Enclosing the natural occupation numbers of 2-fluoropyridine

2-Fluoropyridine, C₅H₄FN, is the planar ring N–C(F)–CH–CH–CH–CH, numbered 1 to 6 in that order, with F7 on C2. The ring atoms lie on a circle in the yz plane, with z pointing from its centre to N1 and numbers increasing from +z towards +y, and outside bonds are radial. It has N1–C2 = 1.31, C2–C3 = 1.40, C3–C4 = 1.40, C4–C5 = 1.40, C5–C6 = 1.40, C6–N1 = 1.33, C2–F7 = 1.33 and C–H = 1.09 Å. Ĥ is the Coulomb Hamiltonian of 8 π electrons (42 more are frozen) in 7 orbitals: π₁² π₂² π₃² π₄² of Hartree–Fock (RHF) in cc-pVDZ, and the 3 virtual π combinations closest to the STO-3G space. Its rounded integrals define a finite-basis problem, not the continuum one. Energies are in mEh, with totals counted from E(RHF) = −345.575 Eh. The Fock levels are π₁ −704 (81% on F7), π₂ −544 (27% on N1), π₃ −395 (36% on C4), π₄ −351 (29% on C5), π₅ 200 (34% on C4), π₆ 215 (34% on C2) and π₇ 436. Percentages are uncertified weights of orbitals on atoms and, below, of vectors in excitations i → a of the RHF determinant (only the largest are listed).

ψ is the lowest of 490 ¹A′ states (in Cs), and n₁ ≥ … ≥ n₇ are the eigenvalues of its spin-summed one-electron density matrix. Given sharp floors L under its energy and β under the next level, bound them from the energies E and occupations of trial states φ: the normalized Møller–Plesset wavefunctions through a given order. Bounds are rounded outwards. Widths are taken from the printed bounds; other table entries, intermediate steps and diagnostics use unrounded values.

As an exception, sums of occupations come from their rounded bounds. The margin (±) from Weyl's inequality is rounded up.

The second ¹A′ level (45% π₄ → π₅), rounded down, is β = 173. A verified Cholesky factorization of Ĥ − β plus a rank-one term proves that only ψ lies below it (this step needs the whole matrix, and is not timed below). A converged Temple bound gives L ≈ −69.564. By Eckart, the angle between φ and ψ has sin²θ ≤ (E − L)/(β − L). Half of any orbital's occupation is a probability, sin²α, and no measurement separates two states by more than their angle, so α moves by at most θ. By min–max this holds for each n_k.

Order 2 lies 5.0080 above L, so θ ≤ arcsin √(5.0080/242.564) ≈ 0.1442. Its n₅ = 0.0483 has α = 0.1560, so ψ's lies between 2 sin²(0.1560 − θ) and 2 sin²(0.1560 + θ), in [0.0002, 0.1750]. Its n₄ = 1.9539 has α = 1.4184, so ψ's lies between 2 sin²(1.4184 − θ) and 2 sin²(1.4184 + θ), in [1.829, 2]. Weyl's inequality with the trace distance gives only n₅ = 0.0483 ± 0.288, which does not even prove it positive. The last column divides by the uncertified true n₅ = 0.0817.
φ | dimension | ms to find φ | E − L | θ ≤ | true θ (uncertified) | n₄ of φ | of ψ | n₅ of φ | of ψ | width/n₅
RHF | 1 | <0.1 | 69.6 | 0.566 | 0.31 | 2 | [1.426, 2] | 0 | [0, 0.574] | 7.0
order 1 | 91 | 0.3 | 15.8 | 0.259 | 0.16 | 1.9743 | [1.736, 2] | 0.0269 | [0, 0.268] | 3.3
order 2 | 420 | 0.5 | 5.01 | 0.145 | 0.092 | 1.9539 | [1.829, 2] | 0.0483 | [0.0002, 0.1750] | 2.1
order 3 | 490 | 0.7 | 1.60 | 0.0813 | 0.051 | 1.9403 | [1.872, 1.983] | 0.0621 | [0.018, 0.131] | 1.4
order 4 | 490 | 0.8 | 0.486 | 0.0448 | 0.028 | 1.9315 | [1.895, 1.961] | 0.0708 | [0.041, 0.108] | 0.82
order 6 | 490 | 1 | 0.0365 | 0.0123 | 0.0070 | 1.9230 | [1.913, 1.933] | 0.0790 | [0.069, 0.089] | 0.24
order 8 | 490 | 1 | 0.00186 | 0.00277 | 0.0013 | 1.9206 | [1.9184, 1.9228] | 0.0813 | [0.0791, 0.0836] | 0.055

With order 8's θ ≤ 0.00277:
occupation | φ's natural orbital | in φ | α | in ψ
n₁ | 92% π₁ | 1.9995 | 1.5551 | [1.99931, 1.99967]
n₂ | 91% π₂ | 1.9653 | 1.4387 | [1.9638, 1.9668]
n₃ | 78% π₃ | 1.9234 | 1.3738 | [1.9212, 1.9256]
n₄ | 80% π₄ | 1.9206 | 1.3702 | [1.9184, 1.9228]
n₅ | 93% π₅ | 0.0813 | 0.2030 | [0.0791, 0.0836]
n₆ | 93% π₆ | 0.0770 | 0.1975 | [0.0749, 0.0792]
n₇ | 100% π₇ | 0.0328 | 0.1284 | [0.0314, 0.0343]

The weak occupations, from n₅ on, add up to [0.185, 0.198], while 8 less the others gives [0.185, 0.198]. Between 0.02 and 1.98, a common rule for choosing active orbitals, lie n₂ to n₇, and provably no others. Lowering L by 0.1 would widen n₅ to [0.065, 0.099], by 1 to [0.038, 0.140] and by 10 to [0, 0.309].